Lowest energy at 5/2 flux quanta per cell in an oblique lattice with plane group p2

A spinless charge in the infinite plane has H = (−i∇ − A)² + V, with

V = −0.3 C₁ − 0.3 C₂
C₁ = cos x
C₂ = cos y

The coordinates are the phases bᵢ·r of the cell's reciprocal basis, so ∇² = ∂x² + 0.5∂x∂y + 2∂y², with energies in units of ħ²b₁²/2m. Reciprocal vectors G = (h, j) have integer entries, and |G|² = h² + 0.5hj + 2j². Lengths are in units of 1/b₁. The field B = curl A is uniform, and B times the cell's area is 2π × 5/2. Bound the bottom E₀ of the spectrum.

Bounds are rounded outwards (lower ones down, upper ones up) unless marked ≈, and the factors exp(−X/2) and √(1 − exp(−X)) below are rounded up. Percentages come from the printed numbers.

The cell's area is 4π²/√1.9375, so B ≈ 0.5538358, and without V the Landau levels are (2n + 1)B. Term by term, V ≥ v = −(0.3×1 + 0.3×1) = −0.6. Hence E₀ ≥ B + v ≥ −0.047. By the diamagnetic inequality, E₀ is also at least its value with no field, which plane waves put above −0.066. To mix the two, let K = (−i∇ − A)² ≥ B and write H = 0.8K + (0.2K + V). The bracket is at least the bottom of −0.2∇² + V, which plane waves put above −0.237. So E₀ ≥ 0.8B − 0.237 ≥ 0.206, better than either.

Let P project on the lowest Landau level. It turns a wave exp(iG·r) into exp(−X/2) times a unitary, with X = |G|²/2B. These are the waves of V and V²:

wave | G² | sum of coefficients' sizes ≤ | X | exp(−X/2) ≤
C₁ | 1 | 1 | 0.903 | 0.637
C₂ | 2 | 1 | 1.806 | 0.406
C₃ = cos(x − y) | 2.5 | 1 | 2.26 | 0.324
C₄ = cos(x + y) | 3.5 | 1 | 3.16 | 0.206
C₅ = cos 2x | 4 | 1 | 3.61 | 0.165
C₆ = cos 2y | 8 | 1 | 7.22 | 0.028

So ‖PVP‖ ≤ 0.3×0.637 + 0.3×0.406 = 0.3129. Each wave leaks out of the level with amplitude √(1 − exp(−X)), so the squared coupling to higher levels is at most (0.3×0.772 + 0.3×0.915)² ≤ 0.257. It's also at most ‖PV²P‖, and
V² = 0.09 + 0.09 C₃ + 0.09 C₄ + 0.045 C₅ + 0.045 C₆
makes that at most 0.09 + 0.09×0.324 + 0.09×0.206 + 0.045×0.165 + 0.045×0.028 ≤ 0.147. The two blocks of H are at least B − 0.3129 ≥ 0.2409 and 3B + v ≥ 1.0615. The 2×2 matrix with that diagonal and squared coupling 0.147 gives E₀ ≥ 0.089, which is no improvement. From above, the level's Gaussian state damps each wave by exp(−X). Centred at (0, 0)π, where C₁ ≈ 1.00 and C₂ ≈ 1.00, it gives E₀ ≤ 0.383.

The unitaries for (1, 0) and (0, 1) commute up to exp(±2πi × 2/5), so they reduce to 5×5 clock and shift matrices, times phases exp(iθ₁) and exp(iθ₂). Now let P keep N levels. At each θ, Ritz's method gives an upper bound. Any E < (2N + 1)B + v is a lower one if no eigenvalue falls below it on subtracting [PV²P − (PVP)²]/[(2N + 1)B + v − E] (Schur). The best state's energy is stationary in θ, so a grid of half-spacing δ misses it by at most ½Σ|V(G)|(|h| + |j|)²δ² ≈ 0.300δ², an allowance that the lower bounds include.

N | (2N + 1)B + v | E₀ ≥ | E₀ ≤ | width/(B − E₀) | allowance for θ | time
1 | 1.06 | 0.269 | 0.341 | 30% | 0.00037 | 77 ms
2 | 2.17 | 0.304 | 0.329 | 10% | 0.00037 | 73 ms
4 | 4.38 | 0.3116 | 0.3134 | 0.74% | 4.1×10⁻⁵ | 0.2 s
8 | 8.82 | 0.311948 | 0.312002 | 0.022% | 4.1×10⁻⁵ | 0.3 s
20 | 22.11 | 0.311949 | 0.311991 | 0.017% | 4.1×10⁻⁵ | 1.6 s

So 0.311949 ≤ E₀ ≤ 0.311991, and the lattice lowers the energy by between 0.241844 and 0.241887. The lowest level's upper bound alone finds 88% of the proved 0.241844. At other fields:

flux quanta | B | E₀ | B − E₀
0 | 0 | [−0.066, −0.065] | [0.065, 0.066]
2 | 0.4431 | [0.219, 0.220] | [0.223, 0.225]
5/2 | 0.5538358 | [0.311949, 0.311991] | [0.241844, 0.241887]
6 | 1.3292 | [0.964, 0.965] | [0.364, 0.366]